A one-dimensional cluster ABC with contact forces

The real line holds one particle A of mass 1, one particle B of mass 1 and one particle C of mass 2. H = Σpᵢ²/2mᵢ + Σgᵢⱼδ(xᵢ − xⱼ) over three pairs (ħ = 1), where g(AB) = −3, g(AC) = −1 and g(BC) = −4. Is ABC stable, and where is the bottom E of its spectrum?

Decimal bounds, including those on the margin of stability, are rounded outwards (lower ones down, upper ones up). Percentages come from the printed bounds.

A pair of reduced mass μ has the cusp exp(−κ|x|), with κ = −μg: κ(AB) = 3 × 1/2 = 3/2, κ(AC) = 1 × 2/3 = 2/3 and κ(BC) = 4 × 2/3 = 8/3. So AB is bound at −½ × 3/2 × 3 = −9/4, AC is bound at −½ × 2/3 × 1 = −1/3 and BC is bound at −½ × 8/3 × 4 = −16/3.

Hall–Post: the internal kinetic energy is the sum of the pairs' relative ones with weights (mᵢ + mⱼ)/4, and each weight divides that pair's energy. That gives E ≥ −(9/4)/(1/2) − (1/3)/(3/4) − (16/3)/(3/4) = −217/18 ≥ −12.0556.

Barta: E is at least the least Hψ/ψ of any positive ψ. The product ψ of the three cusps cancels every δ, and decays in each gap at the rate a = Σκ of the pairs spanning it. With vᵢ = −∂ᵢ ln ψ/mᵢ, the three orderings up to reflection have
ordering | a | v | Hψ/ψ = −Σ½mv² | probability
ABC | 13/6, 10/3 | −13/6, −7/6, 5/3 | −169/72 − 49/72 − 25/9 = −209/36 | 25/58
ACB | 13/6, 25/6 | −13/6, −1, 25/6 | −169/72 − 1 − 625/72 = −433/36 | 10/29
BAC | 25/6, 10/3 | −25/6, 5/6, 5/3 | −625/72 − 25/72 − 25/9 = −425/36 | 13/58
The least value, in ACB, proves E ≥ −433/36 ≥ −12.0278. The probabilities go as 1/Πa, and averaging gives E ≤ −3235/348 ≤ −9.2959.

The v need not be a gradient. Squaring ∂ᵢ + mᵢvᵢ proves E ≥ −max Σ½mv² whenever the separation speeds of two neighbours, before and after their exchange, add up to at least −2g: 6 for AB, 2 for AC and 8 for BC. The optimum rounds to this, with v reversed and negated in mirror images.
ordering | v | Σ½mv²
ABC | −2.88, −1.35, 2.12 | 9.55285
ACB | −2.03, −0.83, 3.7 | 9.59435
BAC | −3.75, 0.72, 1.52 | 9.60085
In ACB, for instance, AC has 1.2 + 0.8 = 2 with CAB and CB has 4.53 + 3.47 = 8 with ABC. Hence E ≥ −9.60085.

For an upper bound, let the rate in a gap depend freely on the two groups that it separates: a = 2.4 for A–BC, 3.9 for B–AC and 3.6 for C–AB.
ordering | probability, rounded to sum to 1 | v | Σ½mv² | contacts Σga
ABC | 0.3940 | −2.4, −1.2, 1.8 | 6.840 | −7.2 − 14.4 = −21.6
ACB | 0.3636 | −2.4, −0.75, 3.9 | 11.05 | −2.4 − 15.6 = −18
BAC | 0.2424 | −3.9, 0.3, 1.8 | 10.89 | −11.7 − 3.6 = −15.3
The unrounded entries give E ≤ −9.4118, and sums of 3, 8 and 24 such functions give −9.4360, −9.4624 and −9.4682 (0.53 s).

Against E ≤ −9.4682, relative gaps are 27% for Hall–Post, 27% for Barta and 1.2% for the unrounded v, whose bound is −9.5819 (6 ms). Uncertified, the optimum's multipliers (and the trial state) give probability 0.343 (0.377) to ABC, 0.393 (0.377) to ACB and 0.264 (0.246) to BAC, while ⟨δ⟩ is 1.98 (1.91) for AB, 1.60 (1.70) for AC and 2.91 (2.88) for BC.

Thresholds are −16/3 for A + BC, −9/4 for C + AB and −1/3 for B + AC. So ABC is stable, by at least 4.1348 and at most 4.2486, against A + BC.